Ground state of a quantum graph with one independent loop and three Dirichlet ends

The wires are BC, DH, EG, EH, AO, BO, HO of length 1; AB, AD, DE, EF of length 2. On each, the Hamiltonian is −d²/dx². At an end marked O, ψ = 0. At the vertices A to H, ψ is continuous and its outgoing slopes add up to zero. Bound the lowest level λ₁.

Bounds are rounded outwards (lower ones down, upper ones up), and the tabulated energies are rounded up. Gaps come from the printed bounds.

The total length is 15, and cutting BC, EF or EG would isolate a part from O, so rearrangement onto an interval with one free end gives λ₁ ≥ π²/900 ≥ 0.0109.

The torsion function w solves −w″ = 1. Its vertex values, named after the vertices, obey Σ(own − neighbour's)/ℓ = Σℓ/2, summed over a vertex's wires, of lengths ℓ:

4A − B − D = 5
−A + 5B − 2C = 4
−2B + 2C = 1
−A + 4D − E − 2H = 5
−D + 6E − F − 2G − 2H = 6
−E + F = 2
−2E + 2G = 1
−2D − 2E + 6H = 3

So (A, B, C, D, E, F, G, H) = (8, 6, 7, 16, 20, 24, 21, 13)/2.

wire | ℓ | w, with x from the first end | maximum | ∫w | ∫w²
AB | 2 | 4 + x/2 − x²/2 | 33/8 at x = 1/2 | 23/3 | 29.6
AD | 2 | 4 + 3x − x²/2 | 8 at D | 38/3 | 82.9
BC | 1 | 3 + x − x²/2 | 7/2 at C | 10/3 | 11.1
DE | 2 | 8 + 2x − x²/2 | 10 at E | 56/3 | 174.9
DH | 1 | 8 − x − x²/2 | 8 at D | 22/3 | 54.0
EF | 2 | 10 + 2x − x²/2 | 12 at F | 68/3 | 257.6
EG | 1 | 10 + x − x²/2 | 21/2 at G | 31/3 | 106.8
EH | 1 | 10 − 3x − x²/2 | 10 at E | 25/3 | 70.5
AO | 1 | 4 − 7x/2 − x²/2 | 4 at A | 25/12 | 5.7
BO | 1 | 3 − 5x/2 − x²/2 | 3 at B | 19/12 | 3.3
HO | 1 | 13/2 − 6x − x²/2 | 13/2 at H | 10/3 | 14.6

For a positive function, the least value of −w″/w is a lower bound (Barta), so λ₁ ≥ 1/max w ≥ 0.08333. As a trial state, w gives λ₁ ≤ ∫w/∫w² ≈ 98.00/811.0, at most 0.1209.

A bound on λ₂ comes from the trace of the Green function. Between vertices it is the inverse R of the conductance matrix, and 72R has the lower triangle

A: 45
B: 15 53
C: 15 53 125
D: 21 7 7 77
E: 15 5 5 55 101
F: 15 5 5 55 101 245
G: 15 5 5 55 101 101 173
H: 12 4 4 44 52 52 52 56

Setting ψ = 0 at all vertices lowers no level, and reduces Σ1/λₙ by T = Σℓ(Rᵤᵤ + Rᵤᵥ + Rᵥᵥ)/3 = (226 + 286 + 231 + 466 + 177 + 894 + 375 + 209 + 45 + 53 + 56)/216 = 503/36. It leaves the lowest levels π²/4 and π²/4. So 1/λ₁ ≤ T + 4/π², or λ₁ ≥ 0.06955, and 1/λ₂ ≤ T + 8/π² − 1/0.1209, or λ₂ ≥ 0.153.

The energy of w is 98.00/811.0 ≈ 0.120838, and its variance is 15/811.0 − 0.120838² ≈ 0.003894. Temple's bound is 0.120838 − 0.003894/(0.153 − 0.120838), which leaves nothing. Each further step solves −v″ = w and replaces w by v. The table gives its energy and variance, and Temple's bound both with λ₂ ≥ 0.153 and with λ₂ ≥ 0.425, which an exact count of levels proves.

step | upper | variance | lower, with 0.153 | with 0.425 | smaller gap/upper | time so far
1 | 0.1209 | 0.003894 | no bound | 0.1080 | 11% | 1 ms
2 | 0.113323 | 0.0001771 | 0.10885 | 0.11275 | 0.51% | 3 ms
3 | 0.1127986 | 1.24×10⁻⁵ | 0.112490 | 0.112758 | 0.036% | 4 ms
4 | 0.11276181 | 8.67×10⁻⁷ | 0.1127402 | 0.1127590 | 0.0025% | 6 ms